Bose–Hubbard model on the chain at filling 1

Each site of the infinite chain holds any number of bosons, n = b†b. A site has 2 neighbours.
H = −Σ_⟨ij⟩ K_ij + Σ u_i, with K_ij = b_i†b_j + h.c. and u = 8n(n − 1).
Bound e, the lowest energy per site at mean density ⟨n⟩ = 1.

Bounds and percentage ranges are rounded outwards (lower ends down, upper ends up). Gaps and other percentages come from the printed numbers.

Anderson's bound writes H as a sum of overlapping cluster Hamiltonians h, each at least its lowest level. A chemical potential handles the density: replacing u by v = u − 1.1n shifts e by −1.1. Each h conserves N = Σ n, so small N can be diagonalized (levels at or near the minimum are rounded down, to certified floors). For the tail of large N, h is bounded by a sum of one-site floors, since ±K_ij ≤ n_i + n_j.
A bond has h = −K₁₂ + ½(v₁ + v₂). On |1, 1⟩, |2, 0⟩ (symmetrized) it is [−1.1, −2; −2, 6.9]. For N = 0…2 the lowest levels are 0, −1.55, −1.572136. For whole n the floor is 4n² − 5.55n ≥ 5n − 6.55 on each end, so h ≥ 5N − 13.1, which is at least 1.9 from N = 3 on. So e ≥ 1.1 − 1.572136 ≥ −0.47214.

For the star of bonds around a site, let h be 0.84u − 6.36n at the centre, plus the mean of 0.16u − 1.11n − K over its 2 neighbours. For N = 0…5 the lowest levels are 0, −6.44489, −7.19153, −7.760999, −7.32195, −6.57257. For whole n the floor is 6.72n² − 14.08n ≥ 1.5n − 8.86 on the centre and 0.64n² − 1.695n ≥ 1.5n − 3.83 on each of 2 tips, so h ≥ 1.5N − 16.52, which is at least −7.52 from N = 6 on. The stars add up to H with u replaced by u − 7.47n, so e ≥ 7.47 − 7.760999 ≥ −0.29100.

Trial states bound e from above. The best Gutzwiller product of one-site states that was found has n = 1. On-site energy 0 and hopping 0 give e ≤ 0.00000. Products of clusters of 2 sites, holding 1/2 of the bonds, give −0.12310. A pair gas starts from n = 1 everywhere, with energy 0. Exciting a bond to (|2, 0⟩ + |0, 2⟩)/√2 costs Δ = 16, with matrix element τ = 2. Let ψ be the square root of a distribution that excites disjoint bonds with weight y² each, y = 0.12. As ψ ≥ 0 and no off-diagonal element of H is positive, other hops can be dropped, and a bond that is excited with probability w adds at most w(Δ − 2τ/y). The monomer–dimer recursion gives w ≥ 0.013806347. With 1 bond per site that adds at most −0.2393100, so e ≤ −0.23931. Matrix-product states of bond dimension 2, 4, 8 and 12 give −0.12850, −0.24896, −0.24896 and −0.24896.

In the table, a cluster's bonds first have equal weights within a class, each with its share of its ends. Then each u, n and bond gets its own weight. The chemical potential is optimized for every entry. Sectors up to the listed N are certified one by one, on symmetric states, which hold the lowest level by Perron–Frobenius. An asterisk means that the tail's floor is reached, so a higher N could do better. Gaps from the reweighted bounds to −0.24896 are relative to T = 0.496, the size of the hopping energy in the matrix-product state.
clusters | sites | N ≤ | states in the largest sector | e ≥ (equal) | e ≥ (reweighted) | gap | seconds
bonds | 2 | 24 | 13 | −0.47214 | −0.47214 | 45% | 0.05
stars | 3 | 6 | 16 | −0.33156 | −0.29100 | 8.5% | 0.06
4 consecutive sites | 4 | 9 | 110 | −0.30269 | −0.25883 | 2.0% | 0.2
5 consecutive sites | 5 | 19 | 4455 | −0.28917 | −0.25184 | 0.58% | 2
6 consecutive sites | 6 | 23 | 49140 | −0.28114 | −0.25027* | 0.26% | 59
7 consecutive sites | 7 | 19 | 88660 | −0.27578 | −0.25017* | 0.24% | 70
8 consecutive sites | 8 | 17 | 173052 | −0.27196 | −0.25035* | 0.28% | 150

For the 7 consecutive sites, leaving the weights of n, of u or of the bonds unoptimized gives −0.26268, −0.27145 or −0.25876. With all weights free, also making equivalent sites agree on every P(n) up to n = 4 gives −0.24953. Thus −0.24953 ≤ e ≤ −0.24896, and the Gutzwiller bound is too high by 50% to 51% of T.

With the hopping scaled by s, using reweighted 5 consecutive sites:
s | e ≥ | Gutzwiller e ≤ | its largest |⟨b⟩|
1/4 | −0.01566 | 0.00000 | 0
1/2 | −0.06264 | 0.00000 | 0
3/4 | −0.14118 | 0.00000 | 0
5/4 | −0.39566 | 0.00000 | 0
3/2 | −0.57337 | −0.01796 | 0.37
2 | −1.03083 | −0.33118 | 0.67
As e is concave in s, the true hopping energy at s = 1 is at least (−0.39566 + 0.24896)/0.25 = −0.5868 and at most (−0.24896 + 0.14118)/0.25 = −0.43112.